Cluster expansion of a lattice gas on the bcc lattice: how to share the energy among clusters

The infinite bcc lattice consists of the integer points (x, y, z) with all three coordinates even or all odd, with metric R² = x² + y² + z². Each site has an occupation n = 0 or 1, and H = Σ V nᵢnⱼ + Σ W nᵢnⱼnₖ − Σ μ nᵢ, counting each pair once, with couplings labelled by symmetry class. W acts on every image of the triangle (0,0,0), (2,0,0), (1,1,1) (12 per site).

class | R² | example | pairs per site
1 | 3 | (0,0,0) to (1,1,1) | 4
2 | 4 | (0,0,0) to (2,0,0) | 3
3 | 8 | (0,0,0) to (2,2,0) | 6

Bound the ground-state energy per site, E₀, for (V₁, V₂, V₃, W, μ) = (4, 1, 1, −1, 5), (3, 2, 2, 1, 23) and (3, −1, 1, −1, 3).

Lower bounds given as decimals are rounded down. Gaps come from the printed bounds.

With spatial averages θ = ⟨n⟩, P = ⟨nᵢnⱼ⟩ and T = ⟨nᵢnⱼnₖ⟩, the energy per site is E = 4V₁P₁ + 3V₂P₂ + 6V₃P₃ + 12WT − μθ. If a cluster's energy ε averages to E over its symmetry images, then E₀ ≥ min ε. Equal shares divide each coefficient by the number of such terms in the cluster. Optimized shares, from a linear program, move weight between terms that are congruent under the lattice's symmetries. Consistent marginals also allow differences of congruent products that are not in H, which average to zero too. Every bound is checked exactly on all states. The clusters need not be nested, and a site's letter also stands for its value.

sites | cluster | terms in θ, P₁, P₂, P₃, T | states up to symmetry
9 | a (0,0,0), b (2,0,0), c (0,2,0), d (2,2,0), e (1,1,1), f (0,0,2), g (2,0,2), k (0,2,2), l (2,2,2) | 9, 8, 12, 12, 12 | 44
10 | a (0,0,0), b (2,0,0), c (0,2,0), d (2,2,0), e (−1,1,1), f (1,1,1), g (0,0,2), k (2,0,2), l (0,2,2), m (2,2,2) | 10, 12, 13, 12, 20 | 220
13 | a (0,0,0), b (2,0,0), c (0,2,0), d (2,2,0), e (1,−1,1), f (−1,1,1), g (1,1,1), k (3,1,1), l (1,3,1), m (0,0,2), o (2,0,2), p (0,2,2), r (2,2,2) | 13, 24, 16, 16, 44 | 708

For (4, 1, 1, −1, 5), take particles only where 2x + z ≡ 0 mod 5 (5-site cell, space group I4/m). Its moments (θ, P₁, P₂, P₃, T) are (1/5, 0, 1/15, 0, 0), so E₀ ≤ −4/5. The table gives a lowest state of each cluster under equal shares, and its lower bounds. Gaps, in brackets, are relative to the ordering energy (a uniformly random configuration’s energy minus this one’s), 9/4 + 4/5 = 61/20. An entry “same” repeats the bound to its left.

sites | lowest state | equal | optimized | marginals
9 | 000101000 | −10/9 (10%) | −1 (6.6%) | same
10 | 0000100101 | −33/26 (15%) | −22/25 (2.6%) | same
13 | 0001110000001 | −0.976 (5.8%) | −17/20 (1.6%) | −4/5

So E₀ = −4/5. On 9 sites equal shares pick 000101000, which, averaged over the cluster's symmetries, gives ⟨e⟩ = 0 but ⟨a⟩ = 1/4, although these are congruent. On 13 sites optimized shares still allow 0000000011100 (2/5), 0000001010000 (1/5), 0001000001000 (1/5) and 0001010000001 (1/5), which give ⟨akm⟩ = 1/40 but ⟨abl⟩ = 1/20.

For (3, 2, 2, 1, 23), take particles only at (−1,−1,−1), (3,1,−1), (−1,3,−1), (3,3,−1), (0,0,0), (2,0,0), (0,2,0), (2,4,0), (−1,−1,1), (3,1,1), (0,2,2), (4,2,2), (2,4,2), (4,4,2), (−1,−1,3), (1,−1,3), (1,1,3), (3,1,3), (0,2,4), (2,4,4), with periods (6,0,0), (0,6,0), (0,0,6) (54-site cell, space group P4₂2₁2). Its moments are (10/27, 2/27, 4/27, 5/54, 1/81), so E₀ ≤ −148/27. Gaps, in brackets, are relative to the ordering energy, −5/2 + 148/27 = 161/54.

sites | lowest state | equal | optimized | marginals
9 | 001101100 | −65/9 (58%) | −31/5 (24%) | same
10 | 0101100101 | −199/26 (73%) | −574/101 (6.8%) | −17/3 (6.2%)
13 | 0011010101100 | −331/52 (30%) | −118/21 (4.6%) | −133/24 (2.0%)

So −133/24 ≤ E₀ ≤ −148/27.

For (3, −1, 1, −1, 3), take particles only where z ≡ 0 mod 3 (3-site cell, C11b order). Its moments are (1/3, 0, 2/9, 1/9, 0), so E₀ ≤ −1. Gaps, in brackets, are relative to the ordering energy, 3/4 + 1 = 7/4. Consistent marginals gain nothing over optimized shares on these clusters.

sites | lowest state | equal | optimized
9 | 000001111 | −4/3 (19%) | −1
10 | 0101100101 | −37/26 (24%) | −1
13 | 0011101010011 | −1.264 (15%) | −1

So E₀ = −1.

The linear programs for the two largest clusters took 0.1 s on 10 sites and 0.5 s on 13 sites.